Ten spins with all-to-all anisotropic exchange: bounds from sums of squares

Ten spins ½ in a fully symmetric state have antiferromagnetic couplings along x and ferromagnetic ones along y, in a field (0, 0, 50). On the 11 states of S = 5, with [S_x, S_y] = iS_z,
H = 2 S_x² − 3 S_y² − 50 S_z.
Bound the lowest eigenvalue E.

Bounds are rounded outwards (lower ones down, upper ones up). Gaps and percentages come from the printed numbers, unless stated otherwise.

A coherent state along the unit vector n has ⟨S_x²⟩ = 22.5 n_x² + 2.5, so ⟨H⟩ = 45 n_x² − 67.5 n_y² − 250 n_z − 2.5. At n = (0, 0, 1), E ≤ −252.50. At the unrounded minimum the curvatures of ⟨H⟩/S are 23.00 and 68.00, so harmonic fluctuations would lower its −252.500 by (√68.00 − √23.00)²/4, to −255.476 (uncertified). With m the projection on the unrounded best n, the states m = 4 and 3 lie 45.5 and 92.0 above m = 5, and |⟨5|H|3⟩| ≈ 16.8. Mixing m ≥ 3 gives E ≤ −255.461, m ≥ 1 gives E ≤ −255.637 and m ≥ −3 gives E ≤ −255.642.

Berezin–Lieb. H is an integral over coherent-state projectors, which resolve the identity, of a function found by S_x → 6 n_x and S_x² → 6·6.5 n_x² − 3. So E is at least that function's minimum on the sphere. The function is 78 n_x² − 117 n_y² − 300 n_z + 3. Adding 148.2 (n² − 1) and completing squares, E ≥ 3 − 148.2 − 150²/148.2 ≥ −297.03.

Real squares. Adding 4.6 times the Casimir S_x² + S_y² + S_z² = 30 gives H + 138 = 6.6 S_x² + 1.6 S_y² + 4.6 S_z² − 50 S_z. Completing each square, E ≥ −138 − 25²/4.6 ≥ −273.87. Equality would need the sharp values S_x = 0, S_y = 0 and S_z ≈ 5.43, against ΔS_x ΔS_y ≥ |⟨S_z⟩|/2 ≈ 2.715.

Complex squares are positive too, and bring in the commutators:
A = 6.75 S_x + 3.43 iS_y, A†A = 45.5625 S_x² + 11.7649 S_y² − 23.1525 S_z,
B = 4.75 S_z − 23.285, B†B = 22.5625 S_z² − 221.2075 S_z + 542.191225.
With 4.75 times the Casimir,
H + 142.5 = 6.75 S_x² + 1.75 S_y² + 4.75 S_z² − 50 S_z = A†A/6.75 + B†B/4.75 + r S_y² − 23.285²/4.75,
where r = 1.75 − 3.43²/6.75 ≈ 0.0071 > 0. So E ≥ −142.5 − 23.285²/4.75 ≥ −256.65.

Diagonalization gives E ≤ −255.64227, which is about 3.14 below the best coherent state's −252.500. Gaps are shares of that 3.14. The ground state's unrounded moments give ⟨A†A/6.75⟩ ≈ 0.27, ⟨B†B/4.75⟩ ≈ 0.70 and ⟨r S_y²⟩ ≈ 0.029. The harmonic estimate is too high by 5.3%. The best sums of squares of polynomials of degree d in the spin give these bounds, beside the (uncertified) moments of their dual solutions. Each row has its own certificate, which isn't printed, so d = 1 can beat the rounded squares above.
d | operators | E ≥ | gap | ⟨S_x²⟩ | ⟨S_y²⟩ | ⟨S_z²⟩ | ⟨S_z⟩ | time
1 | 4 | −256.61129 | 31% | 1.25 | 4.80 | 23.95 | 4.89 | 30 ms
2 | 9 | −255.64230 | 0.00096% | 1.49 | 4.08 | 24.43 | 4.93 | 70 ms
exact | – | −255.64228 | – | 1.49 | 4.07 | 24.43 | 4.93 | –

For other spins, with the linear terms multiplied by S/5, the energy, that scale and each method's gap are below. The row S = 5 uses the figures above, and the others unrounded ones.
S | E ≤ | scale | Berezin–Lieb | real squares | d = 1 | d = 2
5/2 | −65.07 | 1.32 | 1561% | 670% | 67% | ≤0.01%
5 | −255.64 | 3.14 | 1318% | 581% | 31% | 0.00096%
10 | −1011.87 | 6.88 | 1202% | 537% | 15% | ≤0.01%
20 | −4024.42 | 14.4 | 1144% | 516% | 7.4% | ≤0.01%